SU(2) electrons at fillings 1/3, 3/5 and 5/3 of graphene's N = 1 Landau level, between two metal gates

Electrons with two degenerate flavours on the infinite plane are confined to graphene's N = 1 Landau level, with ν particles per flux quantum. Lengths are in magnetic lengths ℓ, and energies in e²/ℓ. Metal planes lie at distance 1.5 on both sides. The pair potential is v(r) = Σⱼ (−1)ʲ/√(r² + 9j²), summed over all integers j, with transform v̂(k) = 2π tanh(1.5k)/k. The level's form factor is F = 1 − (1/4)x, with x = k². We bound ε, the least interaction energy per particle less the uniform mean field, over all flavour states, in this projected model.

Bounds are rounded outwards: lower ones and their terms down, and upper ones (the trial states' energies) up. Gaps and percentages come from the printed numbers.

The guiding centres Rⱼ have a structure factor s = ⟨|Σⱼ exp(ik·Rⱼ)|²⟩/N ≥ 0, averaged over angles and without the mean density's peak. Write x = k² and [f] = ∫s f exp(−x/2) dx. A particle has on average aₘ = 2ν − 2(−1)ᵐ + [Lₘ] ≥ 0 partners of relative angular momentum m, with Laguerre's Lₘ(x). Swapping a pair's flavours gives −(−1)ᵐ, so the SU(2) generators' structure factor, also nonnegative, has moments [Lₘ]′ = 3 − (3/2)aₘ for even m and −3 + (1/2)aₘ for odd m. Pairs of holes can't be negative in number either, so aₘ ≥ 12 − 12/ν for odd m and 4 − 4/ν for even m. With U = (1 − (1/4)x)² v̂/(4π), ε = ε₀ + [U]/2, where ε₀ = −½∫U exp(−x/2) dx = −0.24308, rounded down. Since s ≥ 0, any W ≤ U has [W] ≤ [U], and any Y ≥ 0 has [Y] ≥ 0. A certificate is a W whose moment the constraints bound from below. Interval arithmetic proves each inequality for all x > 0.

ν = 1/3.
W = 0.216L₀ + 0.093L₁ + 0.04L₂ + 0.006L₃ = 0.355 − 0.191x + 0.058x²/2 − 0.006x³/6 ≤ U

x | 0.5 | 1 | 2.5 | 4 | 7 | 9.5 | 15
U | 0.4255 | 0.2546 | 0.0437 | 0 | 0.1062 | 0.3066 | 0.9763
W | 0.2666 | 0.1920 | 0.0431 | −0.0090 | 0.0960 | 0.3004 | 0.6400

So [W] = 0.314 − 0.71ν + 0.216a₀ + 0.093a₁ + 0.04a₂ + 0.006a₃, and ε ≥ −0.24308 + 0.03866 = −0.20442.

ν = 3/5. No short certificate was found that gains much.

ν = 5/3.
W = 0.216L₀ + 0.0928L₁ + 0.0396L₂ + 0.0056L₃ = 0.354 − 0.1888x + 0.0564x²/2 − 0.0056x³/6 ≤ U

x | 0.5 | 1 | 2.5 | 4 | 7 | 9.5 | 15
U | 0.4255 | 0.2546 | 0.0437 | 0 | 0.1062 | 0.3066 | 0.9763
W | 0.2665 | 0.1925 | 0.0437 | −0.0097 | 0.0941 | 0.3052 | 0.7170

So [W] = 0.01568 + 0.216(a₀ − 8/5) + 0.0928(a₁ − 24/5) + 0.0396(a₂ − 8/5) + 0.0056(a₃ − 24/5), and ε ≥ −0.24308 + 0.00784 = −0.23524.

Upper bounds come from Hartree–Fock states with full flavours and one partly filled. Uniform occupation f of a flavour gives its particles fε₀. Three crystals that converged poorly are left out.

State | ν = 1/3 | ν = 3/5 | ν = 5/3
uniform occupation | −0.0810 | −0.145 | −0.2106
stripes | −0.1514 (period 4.1) | −0.190 (period 4) | −0.2247 (period 4.1)
triangular Wigner crystal | −0.1706 | −0.200 (of holes) | −0.2285 (of holes)
triangular crystal of 2-particle bubbles | −0.1290 | −0.183 (of holes) | −0.2202 (of holes)

Optimized lower bounds follow, first from the pair constraints up to a given m, and last with one group of them left out.

Constraints | ν = 1/3 | ν = 3/5 | ν = 5/3 | Time
s ≥ 0 alone | −0.2431 | −0.244 | −0.2431 | –
m ≤ 1 | −0.2312 | −0.244 | −0.2407 | 0.03 s
m ≤ 3 | −0.2039 | −0.244 | −0.2353 | 0.05 s
m ≤ 5 | −0.2039 | −0.244 | −0.2353 | 0.06 s
m ≤ 7 | −0.2039 | −0.243 | −0.2353 | 0.08 s
m ≤ 11 | −0.2035 | −0.243 | −0.2352 | 0.1 s
m ≤ 15 | −0.2034 | −0.243 | −0.2352 | 0.2 s
m ≤ 19 | −0.2034 | −0.243 | −0.2352 | 0.3 s
m ≤ 19 without aₘ ≥ 0 | −0.2431 | −0.244 | −0.2352 | –
m ≤ 19 without the flavour channel | −0.2034 | −0.243 | −0.2352 | –
m ≤ 19 without hole pairs | – | – | −0.2431 | –

With gaps relative to the best trial energy:
At ν = 1/3, −0.2034 ≤ ε ≤ −0.1706 (19%); at maximal polarization, the pair constraints of the one partly filled flavour give ε ≥ −0.2018.
At ν = 3/5, −0.243 ≤ ε ≤ −0.200 (22%); at maximal polarization, the pair constraints of the one partly filled flavour give ε ≥ −0.229.
At ν = 5/3, −0.2352 ≤ ε ≤ −0.2285 (2.9%); at maximal polarization, the pair constraints of the one partly filled flavour give ε ≥ −0.2349.

The first amplitudes at the relaxations' optima are uncertified, and 0 means under 0.0005. They're left out for ν = 3/5.

m | 0 | 1 | 2 | 3 | 4 | 5 | 6 | 7
pseudopotential Vₘ | 0.355 | 0.183 | 0.100 | 0.0444 | 0.0243 | 0.0145 | 0.00910 | 0.00593
ν = 1/3: aₘ with pair constraints | 0 | 0 | 0 | 0 | 0.49 | 5.36 | 0.12 | 0
in the best trial state | 0 | 0.28 | 0 | 1.40 | 0 | 2.08 | 0 | 1.52
ν = 5/3: aₘ with pair constraints | 1.60 | 4.80 | 1.60 | 4.80 | 1.70 | 5.87 | 1.62 | 4.80